Whole electrons as constraints: cyanamide (H₂NCN) as the C–N2 bond stretches, (8e, 8o)

The model geometry is Cs, with these bond lengths in Å: C–N1 1.33; C–N2 1.16; N1–H1, N1–H2 1.01. Angles: N1–C–N2 180°, H1–N1–C 118°, H1–N1–H2 116°. From there C–N2 is set to r = 1.16, 2.3, 2.9 and 3.7 Å, the pieces moving rigidly. At each point H is the Coulomb Hamiltonian of 8 electrons in the 8 active orbitals of a ¹A′ CASSCF/cc-pVDZ solution, with 7 inner orbitals (6 a′, 1 a″) kept full. This finite model is defined by its integrals in double precision, and its lower bounds say nothing about the continuum.

The active orbitals are rotated to diagonalize their Löwdin population on one side of the bond, A (N1, C, H1 and H2), assigned to A if that exceeds ½, and made natural within each side. At 3.7 Å, A has orbitals 1, 2, 3, 4 and 5 of these (Cs labels):
1 (a′): σ(C–N1); N1 2p 45%, C 2s 30%
2 (a′): on C; C 2s 52%, C 2p 44%
3 (a″): C 2p
4 (a′): on C; C 2p 86%, N1 2p 10%
5 (a′): σ*(C–N1); C 2p 38%, N1 2p 26%, C 2s 17%
6 (a′): N2 2p
7 (a″): N2 2p
8 (a′): N2 2p

E(r) is H's lowest singlet eigenvalue, in millihartree (mEh) from −148.060 hartree, and the stretching energy is E(3.7 Å) − E(1.16 Å). Do the density-matrix lower bounds share out fractions of an electron, and what does it buy to forbid that?

Energy bounds are rounded outwards (lower ones down, upper ones up). The gaps and percentages that follow come from the printed numbers.

⟨H⟩ is linear in the one- and two-electron density matrices (the moments), so its minimum under conditions that every state obeys is a lower bound, here certified in interval arithmetic. The minimizing moments are called the optimum. With annihilators a, occupations n = a†a and their total N, ⟨B†B⟩ ≥ 0 for any linear combination B of monomials aa (D), a†a† (Q) or a†a (G). For aaa (T1) or a†aa (T2), the three-electron terms cancel in ⟨B†B + BB†⟩ ≥ 0. The moments are spin-invariant, and obey the sum rules ⟨X(N − 8)⟩ = ⟨XS_z⟩ = 0 for X = 1 or a†a.

A count K, meaning a sum of occupations with integer coefficients, has integer eigenvalues, so ⟨(K − j)(K − j − 1)⟩ ≥ 0 for every whole j. This cut is linear in the moments. It says that if ⟨K⟩ has the fractional part f, then K's variance is at least f(1 − f), where G only asks for 0.

Full CI gives a numerically exact trial state Ψ, and a stretching energy of 363.734 mEh. Each lower bound below is followed by its gap to the trial energy, as a share of that. N_A counts the active electrons on A, and is listed by its mean and variance (rounded and uncertified). A ! marks a variance that no state could have.
r | E ≤ | N_A in Ψ | E ≥ by DQG | its N_A | E ≥ by DQG+T1+T2 | its N_A
1.16 Å | 0.312 | 4.683, 0.830 | −11.85 (3.3%) | 4.683, 0.796 | −0.483 (0.22%) | 4.683, 0.823
2.3 Å | 337.42 | 4.947, 0.167 | 302.7 (9.5%) | 4.908, 0.146 | 332.05 (1.5%) | 4.920, 0.162
2.9 Å | 361.867 | 5.003, 0.018 | 346.66 (4.2%) | 4.958, 0.033 ! | 361.155 (0.20%) | 4.996, 0.020
3.7 Å | 364.046 | 5.000, 0.001 | 357.06 (1.9%) | 4.975, 0.003 ! | 363.966 (0.022%) | 4.999, 0.001
So at 3.7 Å, DQG shares the charge between the sides as no state or mixture of states could.

At 3.7 Å, Ψ has the leading weights |21110111⟩ 0.991, |01112111⟩ 0.0041, |11111111⟩ 0.0022, |02111111⟩ 0.0010 (digits are occupations), and the mean occupations 1.99, 1.00, 1.00, 1.00, 0.01, 1.00, 1.00, 1.00. The DQG optimum has 1.98, 1.21, 0.99, 0.77, 0.02, 1.01, 1.01, 1.01. A search over coefficients 0 and ±1 now adds, at first one at a time, cuts that are violated by over 0.001 (n with no arrow counts both spins). Each line describes the optimum under the cuts above it, only the first few are shown, and a sum marked ≈ was taken before rounding. From DQG, each line's cut is the best of up to six tried, except an opening one for N_A.

From DQG, where E ≥ 357.06:
K = N_A = n₁ + n₂ + n₃ + n₄ + n₅ has the mean 1.980 + 1.212 + 0.991 + 0.773 + 0.018 ≈ 4.975 and, from its terms' variances and covariances, the variance 0.038 + 0.182 + 0.009 + 0.191 + 0.035 + 2(0.011 + 0.000 − 0.012 − 0.034 − 0.007 − 0.177 − 0.009 − 0.003 + 0.002 + 0.004) ≈ 0.003, below 0.975×0.025 = 0.024 (in Ψ, 5.000 and 0.001). Imposing ⟨(K − 4)(K − 5)⟩ ≥ 0 gives E ≥ 357.45, with 5.6% of the gap closed.
K = n₄ + n₆ has the mean 1.809 and the variance 0.034, below 0.809×0.191 = 0.155 (in Ψ, 2.000 and 0.000). Imposing ⟨(K − 1)(K − 2)⟩ ≥ 0 gives E ≥ 357.47, with 5.9% of the gap closed so far.
K = n₂ + n₅↑ + n₈ − n₄ − n₇ has the mean 0.389 and the variance 0.053, below 0.389×0.611 = 0.238 (in Ψ, 0.007 and 0.008). Imposing ⟨K(K − 1)⟩ ≥ 0 gains next to nothing.
K = n₄ + n₆ + n₇ − n₁↓ − n₅ has the mean 1.809 and the variance 0.073, below 0.809×0.191 = 0.155 (in Ψ, 1.994 and 0.007). Imposing ⟨(K − 1)(K − 2)⟩ ≥ 0 gives E ≥ 357.51, with 6.4% of the gap closed so far.
K = n₂↑ + n₃↑ + n₄↑ + n₅↓ + n₆↑ + n₇↑ + n₈↑ − n₃↓ − n₄↓ − n₅↑ − n₆↓ − n₇↓ − n₈↓ has the mean 0.601 and the variance 0.228, below 0.601×0.399 = 0.240 (in Ψ, 0.500 and 0.271). Imposing ⟨K(K − 1)⟩ ≥ 0 gives E ≥ 357.63, with 8.2% of the gap closed so far.

At 2.3 Å, the orbitals are 1 [σ(C–N1), a′], 2 [on C, a′], 3 [C 2p, a″], 4 [π*(C–N1), a′], 5 [σ*(C–N1), a′], 6 [N2 2p, a′], 7 [N2 2p, a″] and 8 [N2 2p, a′], with the first 5 on A. Ψ has the leading weights |21110111⟩ 0.604, |22100210⟩ 0.178, |21100211⟩ 0.066, |22110110⟩ 0.048, and the mean occupations 1.99, 1.24, 0.97, 0.73, 0.01, 1.24, 1.03, 0.79. The DQG optimum has 1.98, 1.33, 0.96, 0.62, 0.02, 1.29, 1.06, 0.74.

From DQG, where E ≥ 302.7:
K = n₂ + n₅ + n₈ − n₄ − n₆ has the mean 1.327 + 0.022 + 0.736 − 0.624 − 1.294 ≈ 0.167 and, from its terms' variances and covariances, the variance 0.292 + 0.041 + 0.319 + 0.262 + 0.270 + 2(−0.011 − 0.290 + 0.187 − 0.176 − 0.006 − 0.005 − 0.001 − 0.198 + 0.197 − 0.258) ≈ 0.059, below 0.167×0.833 = 0.139 (in Ψ, 0.070 and 0.332). Imposing ⟨K(K − 1)⟩ ≥ 0 gains next to nothing.
K = n₁ + n₄ + n₅↓ + n₆ has the mean 3.908 and the variance 0.038, below 0.908×0.092 = 0.084 (in Ψ, 3.966 and 0.084). Imposing ⟨(K − 3)(K − 4)⟩ ≥ 0 gives E ≥ 302.9, with 0.6% of the gap closed so far.
K = n₁↑ + n₂ + n₅ + n₈ has the mean 3.069 and the variance 0.040, below 0.069×0.931 = 0.064 (in Ψ, 3.036 and 0.089). Imposing ⟨(K − 3)(K − 4)⟩ ≥ 0 gains next to nothing.
K = n₁↑ + n₄↓ + n₅↑ has the mean 1.3091 and the variance 0.2062, below 0.3091×0.6909 = 0.2136 (in Ψ, 1.3667 and 0.2352). Imposing ⟨(K − 1)(K − 2)⟩ ≥ 0 gives E ≥ 303.3, with 1.7% of the gap closed so far.

The lower bounds after up to 74 such cuts each (at most 12 a round), with the share of each gap that the cut for N_A alone closes, and that all of them close (– if the search found none violated by over 0.001 at the start, or there was no gap):
r | DQG and cuts | N_A alone | all cuts | DQG+T1+T2 and cuts | N_A alone | all cuts
1.16 Å | −11.82 (3.3%) | – | 0.2% | −0.483 (0.22%) | – | –
2.3 Å | 303.4 (9.4%) | – | 2.0% | 332.05 (1.5%) | – | –
2.9 Å | 347.65 (3.9%) | 0.3% (E ≥ 346.70) | 6.5% | 361.155 (0.20%) | – | –
3.7 Å | 357.95 (1.7%) | 5.6% (E ≥ 357.45) | 13% | 363.966 (0.022%) | – | –

At 3.7 Å, DQG with cuts (29 s, the whole search included) is still looser than DQG+T1+T2 without (14 s). In this orbital space the stretching energy is at least 357.06 − 0.312 = 356.748 mEh by DQG, and at least 363.966 − 0.312 = 363.654 by DQG+T1+T2.